Bounds on the lowest ²E₁u and ⁴A₂g levels of three electrons on six charges 2/3 (regular hexagon, R = 2.5 bohr)

Three electrons move in the continuum around fixed point charges: X(1), X(2), X(3), X(4), X(5) and X(6) go round a regular hexagon of side R, where R = 2.5. In atomic units Ĥ = h₁ + h₂ + h₃ + 1/r₁₂ + 1/r₁₃ + 1/r₂₃, with h = −∇²/2 − (2/3)/r_X(1) − (2/3)/r_X(2) − (2/3)/r_X(3) − (2/3)/r_X(4) − (2/3)/r_X(5) − (2/3)/r_X(6). Energies omit the Coulomb energy among the centres, 6·(4/9)/2.5 + 6·(4/9)/4.33 + 3·(4/9)/5 ≈ 1.949. The point group is D6h, with X(1) at (2.50, 0, 0) and the others placed by symmetry. In each of the sectors ²E₁u (transforming like x) and ⁴A₂g, the levels are E₀ ≤ E₁ ≤ …, with each multiplet counted once. Enclose E₀.

Bounds are rounded outwards (lower ones and ρ down, upper ones up). Percentage gaps come from the printed numbers.

The simplest bound unites the centres. With the hydrogen-like g_A = −∇²/2 − 4/r_A, h = (1/6)g_X(1) + (1/6)g_X(2) + (1/6)g_X(3) + (1/6)g_X(4) + (1/6)g_X(5) + (1/6)g_X(6), so dropping the repulsion and filling each g's shells gives at least −18 for doublets (1s² 2s) and −12 for quartets (1s 2s 2p). The states of h below −0.427 are counted by the eigenvalues above 1 of its Birman–Schwinger kernel. Expanding that in 1224 Sturmians, with a bound on the rest, shows that eigenvalue number 24 is at most 0.964, so there are only 23: 4×a₁g + 3×e₁u + 2×e₂g + 3×a₂u + e₁g + b₁u + b₂u + e₂u. Gaussian orbitals |i⟩ approximate those, and e₁g + a₁g + b₁u + e₁u + b₂u more allow for correlation. Bounds on their residuals prove h ≥ Σ eᵢ|i⟩⟨i| − 0.427(1 − P), where P projects on all 30. These are the main ones used below, with their radius about the centre of charge and their e:

orbital | √⟨r²⟩ | e
1a₁g | 2.40 | −1.3654
1e₁u | 2.83 | −1.1687
1e₂g | 3.29 | −0.8950
1a₂u | 3.18 | −0.8639
2a₁g | 3.7 | −0.7719
2e₁u | 5.2 | −0.5947

Without repulsion a configuration has its bare energy, the sum of its e. Bazley's projection restores part of the repulsion: by Cauchy–Schwarz, 1/r₁₂ is at least the operator that is (Q r₁₂ Q)⁻¹ on a set Q of orbital pairs and 0 elsewhere. One use of it is to split Ĥ into pairs, as half the sum of hᵢ + hⱼ + 2/rᵢⱼ. Each term is then above −2.043 (³E₁u) as a triplet and −2.123 (¹A₁g) as a singlet. That gives (3/4)(−2.043 − 2.123) ≥ −3.125 for doublets, which have on average 3/2 pairs of each kind, and (3/2)(−2.043) ≥ −3.065 for quartets, whose three pairs are all triplets. With the three projected repulsions kept together, a state with an electron outside P is only known to lie above the other two electrons' bound plus that electron's −0.427. That is a ceiling on the bounds, at −2.394 − 0.427 = −2.821 for doublets and −2.279 − 0.427 = −2.706 for quartets. With all pairs in Q, the sectors with the lowest bounds are:

sector | lowest configuration | bare | configurations | E₀ ≥
²E₁u | (1a₁g)² 1e₁u | −1.3654 − 1.3654 − 1.1687 = −3.8995 | 808 | −2.991
²E₂g | 1a₁g (1e₁u)² | −1.3654 − 1.1687 − 1.1687 = −3.7028 | 785 | −2.861
²A₁g | 1a₁g (1e₁u)² | −1.3654 − 1.1687 − 1.1687 = −3.7028 | 450 | ceiling
²A₂g | 1a₁g (1e₁u)² | −1.3654 − 1.1687 − 1.1687 = −3.7028 | 365 | ceiling
²A₂u | (1a₁g)² 1a₂u | −1.3654 − 1.3654 − 0.8639 = −3.5947 | 402 | ceiling
⁴A₂g | 1a₁g (1e₁u)² | −1.3654 − 1.1687 − 1.1687 = −3.7028 | 197 | −2.922
⁴E₁u | 1a₁g 1e₁u 1e₂g | −1.3654 − 1.1687 − 0.8950 = −3.4291 | 344 | ceiling
⁴B₁u | 1a₁g 1e₁u 1e₂g | −1.3654 − 1.1687 − 0.8950 = −3.4291 | 168 | ceiling
⁴B₂u | 1a₁g 1e₁u 1e₂g | −1.3654 − 1.1687 − 0.8950 = −3.4291 | 168 | ceiling
⁴E₁g | 1a₁g 1e₁u 1a₂u | −1.3654 − 1.1687 − 0.8639 = −3.3980 | 334 | ceiling

The next bare energies in ²E₁u are (1e₁u)³ at −3.5061, 1a₁g 1e₁u 1e₂g at −3.4291 and (1a₁g)² 2e₁u at −3.3255. The next bare energies in ⁴A₂g are 1a₁g (1e₂g)² at −3.1554, 1a₁g 1e₁u 2e₁u at −3.1288 and (1e₁u)² 2a₁g at −3.1093. With Q limited to pairs of the lowest orbitals (38 s in all), the ceiling and the first two levels' bounds are:

orbitals | ²E₁u ceiling | E₀ ≥ | E₁ ≥ | ⁴A₂g ceiling | E₀ ≥ | E₁ ≥
3 | −2.834 | −3.187 | −3.065 | −2.719 | −3.156 | −2.955
5 | −2.833 | −3.061 | −3.007 | −2.716 | −2.935 | −2.883
6 | −2.832 | −3.061 | −3.006 | −2.716 | −2.935 | −2.883
9 | −2.825 | −3.002 | −2.993 | −2.710 | −2.931 | −2.878
13 | −2.824 | −2.999 | −2.852 | −2.708 | −2.928 | −2.736
23 | −2.823 | −2.996 | ceiling | −2.707 | −2.926 | ceiling
26 | −2.822 | −2.995 | ceiling | −2.707 | −2.925 | ceiling
30 | −2.821 | −2.991 | ceiling | −2.706 | −2.922 | ceiling

For a normalized ψ of K symmetrized correlated Gaussians, λ = ⟨Ĥ⟩ is an upper bound and r = (Ĥ − λ)ψ is the residual. If λ < ρ ≤ E₁, then (Ĥ − E₀)(Ĥ − ρ) ≥ 0, which gives Temple's E₀ ≥ λ − ‖r‖²/(ρ − λ). Even with half its kinetic energy, h is certified to stay above −1.65. So with T the electrons' kinetic energy and any s > 0, Ĥ + c ≥ (T + s)/2 for c = 4.95 + s/2. Dividing the product by Ĥ + c discounts the residual's short wavelengths, and gives the weighted bound E₀ ≥ λ − μ(ρ + c)/(ρ − λ) for a certified μ ≥ 2⟨r|(T + s)⁻¹|r⟩. Both norms are rounded up far enough to cover the rounding of λ.

²E₁u has ρ = −2.821, s = 1 and c = 5.45:

K | λ | ‖r‖² | μ | Temple's bound | weighted bound | seconds
1 | −2.890 | 0.361 | 0.122 | −8.13 | −7.539 | 0.3
2 | −2.913 | 0.276 | 0.0784 | −5.92 | −5.154 | 0.6
4 | −2.944 | 0.243 | 0.0471 | −4.92 | −3.951 | 1.5
8 | −2.966 | 0.179 | 0.0209 | −4.21 | −3.345 | 4.6
16 | −2.974 | 0.112 | 0.00941 | −3.707 | −3.136 | 15
32 | −2.9771 | 0.0792 | 0.00378 | −3.485 | −3.0408 | 53
64 | −2.9784 | 0.0451 | 0.00123 | −3.265 | −2.9990 | 210

In the last row ρ − λ = 0.1574, so the weighted bound subtracts 0.00123·2.629/0.1574 ≤ 0.0206.

⁴A₂g has ρ = −2.706, s = 1 and c = 5.45:

K | λ | ‖r‖² | μ | Temple's bound | weighted bound | seconds
1 | −2.867 | 0.332 | 0.0775 | −4.93 | −4.188 | 0.3
2 | −2.892 | 0.268 | 0.0372 | −4.34 | −3.441 | 0.6
4 | −2.906 | 0.174 | 0.0156 | −3.776 | −3.121 | 1.5
8 | −2.9120 | 0.118 | 0.00611 | −3.485 | −2.9934 | 4.7
16 | −2.9144 | 0.0749 | 0.00208 | −3.274 | −2.9418 | 14
32 | −2.91522 | 0.0364 | 0.000576 | −3.090 | −2.92278 | 51
64 | −2.91541 | 0.0194 | 0.000138 | −3.0081 | −2.91722 | 200

In the last row ρ − λ = 0.20941, so the weighted bound subtracts 0.000138·2.744/0.20941 ≤ 0.00181.

Here are the lower bounds together. In brackets is each one's gap to the best upper bound, relative to the ionization energy (the ion's ground energy, from a separate trial function, less this level's upper bound: −2.389 + 2.978 = 0.589 for ²E₁u) and the mean electron repulsion (0.738 for ⁴A₂g).

method | ²E₁u | ⁴A₂g
united centres | −18 (2550%) | −12 (1231%)
bare | −3.8995 (156%) | −3.7028 (107%)
pairs | −3.125 (25%) | −3.065 (20%)
Bazley, 30 orbitals | −2.991 (2.1%) | −2.922 (0.89%)
Temple | −3.265 (49%) | −3.0081 (13%)
weighted | −2.9990 (3.5%) | −2.91722 (0.25%)
E₀ ∈ | [−2.991, −2.9784] | [−2.91722, −2.91541]

⁴A₂g − ²E₁u is in [0.06118, 0.07559], and the first row whose bound on ⁴A₂g proves that order is "Bazley, 30 orbitals". Adding at most 1.950 for the centres puts ²E₁u below −1.028, at least 0.361 below separated centres with one 1s electron on a charge 2/3, one 1s electron on another charge 2/3 and one 1s electron on another charge 2/3 (−2/9 − 2/9 − 2/9 = −2/3), which is not the only way to break up. Adding at most 1.950 for the centres puts ⁴A₂g below −0.965, at least 0.298 below separated centres with one 1s electron on a charge 2/3, one 1s electron on another charge 2/3 and one 1s electron on another charge 2/3. The lowest doublet is ²E₁u, as the same methods give ²E₂g ≥ −2.861 and at least −2.821 in every other sector. The lowest quartet is ⁴A₂g, as the same methods give at least −2.706 in every other sector. The last trial functions have these means, which are not bounds (Σ runs over the electrons or their pairs, and equivalent centres are averaged):

state | kinetic energy | r₁₂ | Σ1/rᵢⱼ | Σ1/r_X(1)
²E₁u | 0.912 | 4.29 | 0.813 | 1.176
⁴A₂g | 1.064 | 4.51 | 0.738 | 1.179